Choosing moments to bound the energy of a 16-site piece of the square lattice in the Hubbard model

The sites, with one orbital each, lie on a square grid:

         1   2
     3   4   5   6
 7   8       9  10
11  12  13  14
    15  16

The 20 nearest-neighbour bonds are 1–2, 3–4–5–6, 7–8, 9–10, 11–12–13–14, 15–16, 1–4, 2–5, 3–8, 5–9, 6–10, 7–11, 8–12, 9–14, 12–15 and 13–16. The Hamiltonian is H = −t Σ hᵢⱼ + Σ εᵢnᵢ + U Σ nᵢ↑nᵢ↓, where hᵢⱼ = Σσ (c†ᵢσ cⱼσ + h.c.) hops along a bond. Here t = 1 and U = 3, so energies are in units of t. The site energy εᵢ is −2 on sites 4, 8, 9 and 13, and 0 elsewhere.

E₀ is the lowest energy of this finite lattice model with 10 electrons. Which of 10 families of constraints raise a lower bound on it most cheaply?

Bounds are rounded outwards (lower ones down, upper ones up), and in the table of candidates, shares between 1.5% and 2% are rounded down. Unless stated otherwise, gaps and percentages come from the printed numbers.

The one-electron levels are −3.624, −3.273, −3.030, −2.481, −1.220, −0.865, −0.860, −0.689, 0 (twice), 0.579, 0.606, 1.170, 1.316, 2.133 and 2.238, so 10 free electrons close a shell below a gap of 0.355, at a total of −27.26. With the interaction, the best determinant found, which breaks spin symmetry with |n↑ − n↓| up to 0.33, gives E₀ ≤ −21.1056, and a matrix-product state of bond dimension 200 gives E₀ ≤ −22.1184. Their difference, 1.0128, serves as the correlation energy.

A ground state makes the matrix ⟨A†B⟩ positive semidefinite for A, B in any list of operators, and has ⟨A†(Σnᵢ − 10)⟩ = 0, so the least ⟨H⟩ under these conditions is a lower bound. The first list has 1, cᵢσ, nᵢ, nᵢ↑nᵢ↓, cᵢ↑cᵢ↓, the spins Sᵢ and their adjoints. Averaging over spin rotations and the four permutations of the sites that preserve H leaves 251 unknown moments, and the bound is −26.1503. No state has the optimal moments found. They make site 4 empty, single and double with probabilities p₀ = 0.000, p₁ = 1.000 and p₂ = 0.000, for which Cauchy–Schwarz limits √(⟨h₁₄⟩² + ⟨h₃₄⟩² + ⟨h₄₅⟩²) to √(8p₁)(√p₀ + √p₂) = 0.00, yet they have √(1.115² + 1.109² + 0.740²) = 1.74.

At site 4 the equations of motion are
  [c₄↑, H] = −2c₄↑ − c₁↑ − c₃↑ − c₅↑ + 3n₄↓c₄↑,
  [n₄↓c₄↑, H] = n₄↓c₄↑ − (n₄↓c₁↑ − S⁻₄c₁↓ + c†₁↓c₄↑c₄↓) − (n₄↓c₃↑ − S⁻₄c₃↓ + c†₃↓c₄↑c₄↓) − (n₄↓c₅↑ − S⁻₄c₅↓ + c†₅↓c₄↑c₄↓).
They suggest some of these 10 candidates, each taken together with adjoints, spin-rotated images and i ↔ j:
- Hubbard operators: nᵢ↓cᵢ↑ on the 16 sites
- bond hops: c†ᵢσ cⱼσ′ on the 20 bonds
- bond pairs: cᵢσ cⱼσ′ on the 20 bonds
- spin-dressed electrons: Sᶻᵢcⱼ↑ + S⁻ᵢcⱼ↓ on the 20 bonds
- charge-dressed electrons: nᵢcⱼ↑ on the 20 bonds
- pair-dressed holes: c†ⱼ↓cᵢ↑cᵢ↓ on the 20 bonds
- spin-3/2 operators: S⁺ᵢcⱼ↓ on the 20 bonds
- spin twists: Sᵢ×Sⱼ on the 20 bonds
- distant spin dressings: Sᶻᵢcₖ↑ + S⁻ᵢcₖ↓ on the 26 pairs i, k two bonds apart
- two-site density matrices: ρ ⪰ 0 on the 20 bonds

Each round tries every candidate left. The table gives the share of the remaining gap that it closes, and in brackets the moments that it adds. Of those that close at least 2% and a third of the round's largest share, the best per added moment is kept. A row ends when its family is kept, and too large means over 3500 moments. We stop after six rounds. Figures for sets whose bounds aren't printed use unrounded values.

candidate | round 1 | round 2 | round 3 | round 4 | round 5 | round 6
Hubbard operators | 74% (97) | 67% (82)
bond hops | 49% (428) | 30% (418) | 5% (418) | 0.5% (391) | 1.9% (357) | 3% (330)
bond pairs | 18% (190) | 6% (180) | 0% (180) | 0% (170) | 0% (170) | 0% (160)
spin-dressed electrons | 0% (353) | 31% (338) | 52% (478)
charge-dressed electrons | 28% (351) | 15% (336) | 23% (476) | 16% (791) | 12% (1180)
pair-dressed holes | 36% (341) | 23% (331) | 20% (471) | 14% (786) | 10% (1175) | too large
spin-3/2 operators | 0% (242) | 0% (232) | 0% (232) | 1.6% (164) | 0.1% (140) | 0.1% (140)
spin twists | 0% (55) | 3% (55) | <0.1% (55) | 0% (55) | <0.1% (55) | 0% (55)
distant spin dressings | 0% (532) | 0.4% (532) | 33% (675) | 37% (1110)
two-site density matrices | 30% (15)

round | added | moments | largest block | seconds for the kept set | E₀ ≥ | gap/correlation energy
1 | two-site density matrices | 266 | 10 | 0.1 | −24.9565 | 280%
2 | Hubbard operators | 348 | 10 | 0.2 | −23.0501 | 92%
3 | spin-dressed electrons | 826 | 20 | 0.9 | −22.5684 | 44%
4 | distant spin dressings | 1936 | 33 | 6.2 | −22.4037 | 28%
5 | charge-dressed electrons | 3116 | 43 | 20 | −22.3700 | 25%
6 | bond hops | 3446 | 43 | 21 | −22.3636 | 24%

The spin-dressed electrons work together with the two-site density matrices: they raise the bound by under 0.001 in round 1, but by 0.892 in round 2. Once the Hubbard operators are in, the gain from bond hops falls from 0.861 to 0.045. Leaving one family out of the final set multiplies its gap by 1.01 (two-site density matrices), 3.2 (Hubbard operators), 1.81 (spin-dressed electrons), 1.52 (distant spin dressings), 1.14 (charge-dressed electrons) and 1.03 (bond hops).

Here are some uncertified moments of the optima found, beside the symmetry-averaged trial state's. Spin correlations are left out where the energy needn't fix them yet.

moment | round 1 | round 2 | round 6 | trial state
⟨n₁⟩ | 0.441 | 0.479 | 0.457 | 0.449
⟨n₂⟩ | 0.454 | 0.507 | 0.468 | 0.457
⟨n₃⟩ | 0.579 | 0.450 | 0.550 | 0.552
⟨n₄⟩ | 0.995 | 1.018 | 1.031 | 1.047
⟨n₅⟩ | 0.640 | 0.542 | 0.538 | 0.541
⟨n₁↑n₁↓⟩ | 0.006 | 0.014 | 0.017 | 0.021
⟨n₂↑n₂↓⟩ | 0.000 | 0.008 | 0.013 | 0.016
⟨n₃↑n₃↓⟩ | 0.015 | 0.015 | 0.024 | 0.031
⟨n₄↑n₄↓⟩ | 0.074 | 0.143 | 0.181 | 0.199
⟨n₅↑n₅↓⟩ | 0.000 | 0.026 | 0.039 | 0.043
⟨h₁₂⟩ | 0.818 | 0.836 | 0.770 | 0.739
⟨h₁₄⟩ | 0.965 | 1.034 | 1.035 | 1.064
⟨h₂₅⟩ | 0.800 | 0.746 | 0.732 | 0.744
⟨h₃₄⟩ | 1.078 | 0.938 | 0.998 | 1.000
⟨h₄₅⟩ | 0.848 | 0.726 | 0.722 | 0.706
⟨S₁·S₂⟩ | – | – | −0.043 | −0.048
⟨S₁·S₄⟩ | – | – | −0.162 | −0.167
⟨S₂·S₅⟩ | – | – | −0.058 | −0.064
⟨S₃·S₄⟩ | – | – | −0.149 | −0.150
⟨S₄·S₅⟩ | – | – | −0.068 | −0.061

With the multipliers checked in interval arithmetic, the families kept give −22.3636 ≤ E₀ ≤ −22.1184. For other values of U, here is the bracket with the first list and Hubbard operators, and the share of it that one more family closes.

U | −8 | −2 | 1 | 2 | 4 | 8 | 16
E₀ ≤ | −59.152 | −33.272 | −25.073 | −23.380 | −21.161 | −19.143 | −17.856
E₀ ≥ | −59.671 | −33.748 | −25.281 | −23.994 | −22.642 | −21.591 | −20.896
bond hops | 2% | 4% | 0% | 1% | 11% | 16% | 14%
bond pairs | 0% | 0% | 0% | 0% | 0% | 0% | 0%
spin-dressed electrons | 36% | 40% | 55% | 55% | 57% | 60% | 61%
charge-dressed electrons | 62% | 41% | 35% | 31% | 31% | 32% | 33%
pair-dressed holes | 32% | 17% | 25% | 20% | 14% | 9% | 4%
spin-3/2 operators | 0% | 0% | 0% | 0% | 0% | 0% | 0%
spin twists | 0% | 0% | 0% | 0% | 0% | 0% | 0%
distant spin dressings | 5% | 18% | 51% | 46% | 36% | 27% | 18%
two-site density matrices | 18% | 8% | 5% | 8% | 15% | 17% | 18%